Where the heavier nuclei go in HeH₅⁶⁺ as a piece of the simple cubic lattice

Sites 1–6 are fixed at (0,1,0), (1,0,0), (1,1,0), (1,1,1), (1,1,2) and (1,1,3), in units of 0.7. Arrangement I has He on 1; II has He on 3; III has He on 4; IV has He on 5; V has He on 6. The other sites hold protons. An electron in ℝ³ has H = −½Δ − Σ Zᵢ/rᵢ in atomic units, Zᵢ being the 6 charges and rᵢ its distances to them. How do I, II, III, IV and V rank by the ground energy E, and by E + U with the nuclear repulsion U?

Bounds are rounded outwards (lower ones down, upper ones up). Differences and the percentage come from the printed bounds.

First, each one's point group, its repulsion, and the upper bound from an atomic orbital exp(−Zᵢrᵢ) on the best site:
I (C₁): U = 6/0.7 + 5/√0.98 + 2/1.4 + 3/√2.45 + 1/2.1 + 3/√4.9 is in [18.7988, 18.7989]. Site 1 feels the potential 1/0.7 + 2/0.990 + 1/1.57 + 1/2.21 ≈ 4.54, and gives E ≤ −6.21.
II (Cs): U = 8/0.7 + 3/√0.98 + 3/1.4 + 2/√2.45 + 2/2.1 + 2/√4.9 is in [19.7355, 19.7356]. Site 3 feels the potential 3/0.7 + 1/1.4 + 1/2.1 ≈ 5.48, and gives E ≤ −6.84.
III (Cs): U = 7/0.7 + 5/√0.98 + 3/1.4 + 2/√2.45 + 1/2.1 + 2/√4.9 is in [19.8510, 19.8511]. Site 4 feels the potential 2/0.7 + 2/0.990 + 1/1.4 ≈ 5.59, and gives E ≤ −7.04.
IV (Cs): U = 7/0.7 + 3/√0.98 + 3/1.4 + 4/√2.45 + 1/2.1 + 2/√4.9 is in [19.1085, 19.1086]. Site 5 feels the potential 2/0.7 + 1/1.4 + 2/1.57 ≈ 4.85, and gives E ≤ −6.41.
V (Cs): U = 6/0.7 + 3/√0.98 + 3/1.4 + 2/√2.45 + 2/2.1 + 4/√4.9 is in [17.7818, 17.7819]. Site 6 feels the potential 1/0.7 + 1/1.4 + 1/2.1 + 2/2.21 ≈ 3.52, and gives E ≤ −5.30.

By Lieb's monotonicity theorem, E can't fall if none of the 15 distances shrinks. No matching of equal nuclei does that for any two of I, II, III, IV and V.

Write E = −k²/2. Relative to −½Δ + k²/2, each k/rᵢ has the eigenvalue 1/n on the nth shell of Sturmians (hydrogen orbitals with exponent k) about its site. Raising these to 1/(N+1) past shell N can only strengthen the attraction, and dropping them only weaken it, so finite matrices enclose E (Birman–Schwinger). The table has these enclosures, and how many of the 10 pairs they order.
N | I | II | III | IV | V | by E | by E+U | time
2 | [−7.83, −5.47] | [−8.23, −5.82] | [−8.09, −5.75] | [−7.76, −5.21] | [−7.34, −4.66] | 0 | 0 | 0.2 s
4 | [−7.13, −6.67] | [−7.53, −7.01] | [−7.52, −7.17] | [−7.02, −6.67] | [−6.39, −6.02] | 6 | 5 | 0.2 s
6 | [−7.05, −6.93] | [−7.44, −7.30] | [−7.463, −7.385] | [−6.946, −6.859] | [−6.312, −6.233] | 8 | 9 | 0.6 s
8 | [−7.028, −6.987] | [−7.412, −7.362] | [−7.450, −7.419] | [−6.931, −6.895] | [−6.298, −6.268] | 10 | 10 | 2.5 s

With the best bounds above, the differences in E are II − III in [0.007, 0.088], I − II in [0.334, 0.425], IV − I in [0.056, 0.133] and V − IV in [0.597, 0.663]. So III < II < I < IV < V. The widest enclosure is 4.5% of the least difference between III and V, 1.121. Despite a smaller U, I binds the electron better than IV. The single orbitals wrongly put IV below I. The differences in E + U are I − V in [0.256, 0.329], IV − I in [0.365, 0.443], II − IV in [0.109, 0.197] and III − II in [0.027, 0.109]. So V < I < IV < II < III.